A particle in a floor plan of 16 rectangles

· · · A ·
· B C D E
F G H I ·
J K L M ·
N O P · ·

The columns are 2, 2, 4, 1 and 4 wide, and the rows, from the top, 1, 2, 1, 1 and 1 high. Bound the lowest eigenvalue λ of the continuum −∇² in the lettered region, with ψ = 0 on its walls. How much does λ rise when one rectangle is removed?

Bounds, including those on each rise, are rounded outwards (lower ones down, upper ones up). Gaps and rises come from the printed bounds.

Enlarging the region lowers λ, so the enclosing 13×6 box gives λ ≥ π²(1/169 + 1/36) ≥ 0.3325. Rounding it into a disc of the same area 49 also lowers it (Faber–Krahn), so λ ≥ 2.4048²π/49 ≥ 0.3707. Along a wall-to-wall chord of length ℓ, the kinetic energy is at least π²/ℓ² per unit probability. Summed over the axis-parallel chords through a point, 1/ℓ² is 1/121 + 1/25 = 146/3025 in B, C and D; 1/81 + 1/25 = 106/2025 in G, H, I, K, L and M; 1/64 + 1/25 = 89/1600 in O and P; 1/81 + 1/9 = 10/81 in F and J; 1/64 + 1/9 = 73/576 in N; 1/121 + 1/4 = 125/484 in E; and no less in A. So λ ≥ 146π²/3025 ≥ 0.4763.

The inscribed 6×5 rectangle BCGHKLOP gives λ ≤ 61π²/900 ≤ 0.6690. A better trial state mixes the normalized ground states of four rectangles, each extended by zero: u₁ on BCGHKLOP (6×5, level 0.6690), u₂ on BCDGHIKLM (7×4, level 0.8183), u₃ on FGHJKLNOP (8×3, level 1.251) and u₄ on FGHIJKLM (9×2, level 2.590). Where they overlap, (∫uᵢuⱼ, ∫∇uᵢ·∇uⱼ) is (0.896, 0.535) for u₁u₂; (0.652, 0.359) for u₁u₃; (0.680, 0.351) for u₁u₄; (0.367, −0.0634) for u₂u₃; (0.549, 0.405) for u₂u₄; (0.793, 0.965) for u₃u₄. These are rounded to the safe side, and ψ = 3u₁ + 5u₂ + 3u₃ − u₄ has ∫ψ² ≥ 79.298 and ∫|∇ψ|² ≤ 48.9915, so λ ≤ 0.6179.

Hersch's method gives each shared edge its own number p, and adds p∫ψ² over that edge to the energy on one side and −p∫ψ² on the other, which changes nothing in total. Each rectangle then separates into intervals with these Robin coefficients at their ends (∞ at walls), and λ is at least the lowest rectangle's level. The table gives each interval's two coefficients and its ground state, with rounded constants and coordinates measured within the rectangle, and adds up the exact levels, each rounded down.

rectangle | x ends: ground state | y ends: ground state | level ≥
A | (∞, ∞): sin(πx) | (−3.06, ∞): sinh(3.05(1−y)) | 9.869 − 9.280 = 0.589
B | (∞, −0.23): sin(0.603x) | (−0.36, ∞): sin(0.446(2−y)) | 0.363 + 0.198 = 0.561
C | (0.23, 0.6): sin(0.385(4−x) + 0.57) | (−0.19, ∞): sin(0.641(2−y)) | 0.148 + 0.411 = 0.559
D | (−0.6, 1.38): sinh(0.195(1−x) + 0.14) | (0.2, 3.06): sin(0.785(2−y) + 0.25) | −0.039 + 0.615 = 0.576
E | (−1.38, ∞): sinh(1.38(4−x)) | (∞, ∞): sin(πy/2) | −1.905 + 2.467 = 0.562
F | (∞, −1.22): sinh(1.20x) | (−0.22, ∞): sin(1.42(1−y)) | −1.441 + 2.007 = 0.566
G | (1.22, −0.23): sin(0.357x + 0.28) | (0.11, 0.36): cos(0.662y − 0.16) | 0.127 + 0.438 = 0.565
H | (0.23, 0.85): sin(0.409(4−x) + 0.45) | (0.22, 0.19): cos(0.629y − 0.34) | 0.167 + 0.396 = 0.563
I | (−0.85, ∞): sin(0.661(1−x)) | (0.42, −0.2): cos(0.356y − 0.87) | 0.436 + 0.126 = 0.562
J | (∞, −0.68): sinh(0.539x) | (0.76, 0.22): cos(0.923y − 0.69) | −0.291 + 0.851 = 0.560
K | (0.68, −0.21): sin(0.264x + 0.37) | (0.81, −0.11): cos(0.702y − 0.86) | 0.069 + 0.492 = 0.561
L | (0.21, 1.31): sin(0.428(4−x) + 0.32) | (0.89, −0.22): cos(0.621y − 0.96) | 0.183 + 0.385 = 0.568
M | (−1.31, ∞): sinh(0.995(1−x)) | (∞, −0.42): sin(1.25y) | −0.990 + 1.551 = 0.561
N | (∞, −0.57): sinh(0.329x) | (∞, −0.76): sin(0.828y) | −0.108 + 0.686 = 0.578
O | (0.57, −0.25): sin(0.120x + 0.21) | (∞, −0.81): sin(0.741y) | 0.014 + 0.548 = 0.562
P | (0.25, ∞): sin(0.507(4−x)) | (∞, −0.89): sin(0.568y) | 0.257 + 0.322 = 0.579

Hence λ ≥ 0.559, set by C. Subdividing tightens this. Each row below uses the optimal p on its grid for the lower bound, and Rayleigh–Ritz with piecewise biquadratic functions for the upper one. Graded parts grow as 1:3:5:… from both ends.

parts per side | numbers p | functions | lower | upper | gap/upper | time
1 | 22 | 45 | 0.564 | 0.584 | 3.4% | 8 ms
2 equal | 108 | 217 | 0.5701 | 0.5801 | 1.7% | 20 ms
4 equal | 472 | 945 | 0.5741 | 0.5790 | 0.85% | 50 ms
8 equal | 1968 | 3937 | 0.5763 | 0.5785 | 0.38% | 0.2 s
8 graded | 1968 | 3937 | 0.5772 | 0.5783 | 0.19% | 0.2 s
16 graded | 8032 | 16065 | 0.57792 | 0.57823 | 0.054% | 1.1 s

The certificate's 0.559 closes 81% of the gap between the chords' 0.4763 and the upper bound 0.57823.

Removing a rectangle can only raise λ. The same method encloses the new level, here for seven of the rectangles, favouring the well-occupied ones, beside the (uncertified) probability that each held before. Rises are measured from [0.57792, 0.57823].

removed | probability | lower | upper | rise
B | 4.9% | 0.7280 | 0.7298 | 25% to 27%
C | 25% | 1.115 | 1.118 | 92% to 94%
G | 7.6% | 0.7699 | 0.7717 | 33% to 34%
H | 30% | 1.427 | 1.432 | 146% to 148%
I | 0.6% | 0.6189 | 0.6197 | 7.0% to 7.3%
L | 19% | 1.185 | 1.188 | 104% to 106%
O | 1.2% | 0.6471 | 0.6483 | 11% to 13%